Three proposed lower bounds for three attracting masses, 1, 3 and 7

In the 3D continuum (ħ = 1), three particles with masses 1, 3 and 7 have
H = p₁²/2 + p₂²/6 + p₃²/14 − 3/r₁₂ − 3/r₁₃ − 5/r₂₃.
E is the bottom of the spectrum at zero total momentum.
Test these claims.
(a) The local energy of exp(−9r₁₂/8 − 21r₁₃/16 − 21r₂₃/4) is at least its value for a large triangle, where the 1/r terms vanish and no cosine exceeds 1: E ≥ (−27/8 − 63/16 − 105/4 − 189/32 − 63/8 − 63/16)/4.
(b) Pair 23 has at least −105/4, and particle 1, with reduced mass 10/11, is bound best when the pair is one point, so E ≥ −105/4 − (10/11)·6²/2.
(c) E is concave in the inverse masses and couplings, so they may be replaced by their means, 31/63 and 11/3. Hall and Post's bound then gives E ≥ −(9/8)·(11/3)²/(31/63).

Final and intermediate bounds are rounded outwards (lower ones down, upper ones up) unless marked otherwise, with their coefficients rounded in the safe direction. Gaps come from the printed bounds.

1. A trial state. Any state's mean energy bounds E from above. Put r₁₂ = x + y, r₁₃ = x + z, r₂₃ = y + z, with volume r₁₂r₁₃r₂₃ dx dy dz. For the weight exp(−αx − βy − γz), let Π = αβγ. In units of 1/Π³, the overlap (the integral of 1) is 2(α + β + γ)(αβ + αγ + βγ) − 4Π, and the integral of 1/r₁₂ is 2α²β² + (α + β + γ)Π. By parts, ψ = e^(−F) has ⟨p²⟩ = ⟨∇²F⟩/2. Take ψ = exp(−r₁₂/2 − r₁₃ − 3r₂₃).
ψ² has (α, β, γ) = (3, 7, 8), Π = 168 and overlap 2·18·101 − 4·168 = 2964. 1/r₁₂ gives 2·21² + 3024 = 3906, 1/r₁₃ gives 2·24² + 3024 = 4176 and 1/r₂₃ gives 2·56² + 3024 = 9296.
Then p₁² gives (1/2)·3906 + 4176 = 6129, p₂² gives (1/2)·3906 + 3·9296 = 29841 and p₃² gives 4176 + 3·9296 = 32064. The kinetic energy is (1/2)·6129 + (1/6)·29841 + (1/14)·32064 = 72298/7 and the net attraction is 3·3906 + 3·4176 + 5·9296 = 70726.
Multiplying the exponents by λ gives ⟨H⟩ ≤ 3.4846λ² − 23.861λ. At λ ≈ 3.424, E ≤ −23.861²/(4·3.4846) ≤ −40.84.

2. A bound that holds. Each of these momenta is conjugate to its pair's separation, and is squared using p₁ + p₂ + p₃ = 0:
k₁₂ = 0.9p₁ − p₂/10, k₁₂² = 0.9p₁² + p₂²/10 − 0.09p₃²
k₁₃ = 0.9p₁ − p₃/10, k₁₃² = 0.9p₁² − 0.09p₂² + p₃²/10
k₂₃ = 0.7p₂ − 0.3p₃, k₂₃² = −0.21p₁² + 0.7p₂² + 0.3p₃²
The kinetic energy is at least 0.309k₁₂² + 0.296k₁₃² + 0.232k₂₃², term by term:
p₁²: 0.9·0.309 + 0.9·0.296 − 0.21·0.232 ≤ 1/2
p₂²: 0.1·0.309 − 0.09·0.296 + 0.7·0.232 ≤ 1/6
p₃²: −0.09·0.309 + 0.1·0.296 + 0.3·0.232 ≤ 1/14
As ak² − g/r ≥ −g²/(4a), E ≥ −(9/0.309 + 9/0.296 + 25/0.232)/4 ≥ −41.83.

3. The claims.
(a) comes to −12.83 (rounded down), and is false: the trial state lies at least 28.01 below it. Those exponents are half the cusp values, so −3/(2r₁₂) − 3/(2r₁₃) − 5/(2r₂₃) is left over and the local energy has no lower bound.
(b) comes to −42.62 (rounded down), and is sound. In Jacobi coordinates the kinetic energy has no cross term, and at fixed r₂₃ the outer part can be shared as 3 : 3 between two atoms.
(c) comes to −30.74 (rounded down), and is false: the trial state lies at least 10.1 below it. Concavity runs the other way: the symmetric system is the mean of the six relabellings of this one, so its energy is at least E.

Result: −41.83 ≤ E ≤ −40.84. Relative to the trial state's total binding, 40.84, the gaps are 2.4% (shared kinetic energy) and 4.4% (claim (b)).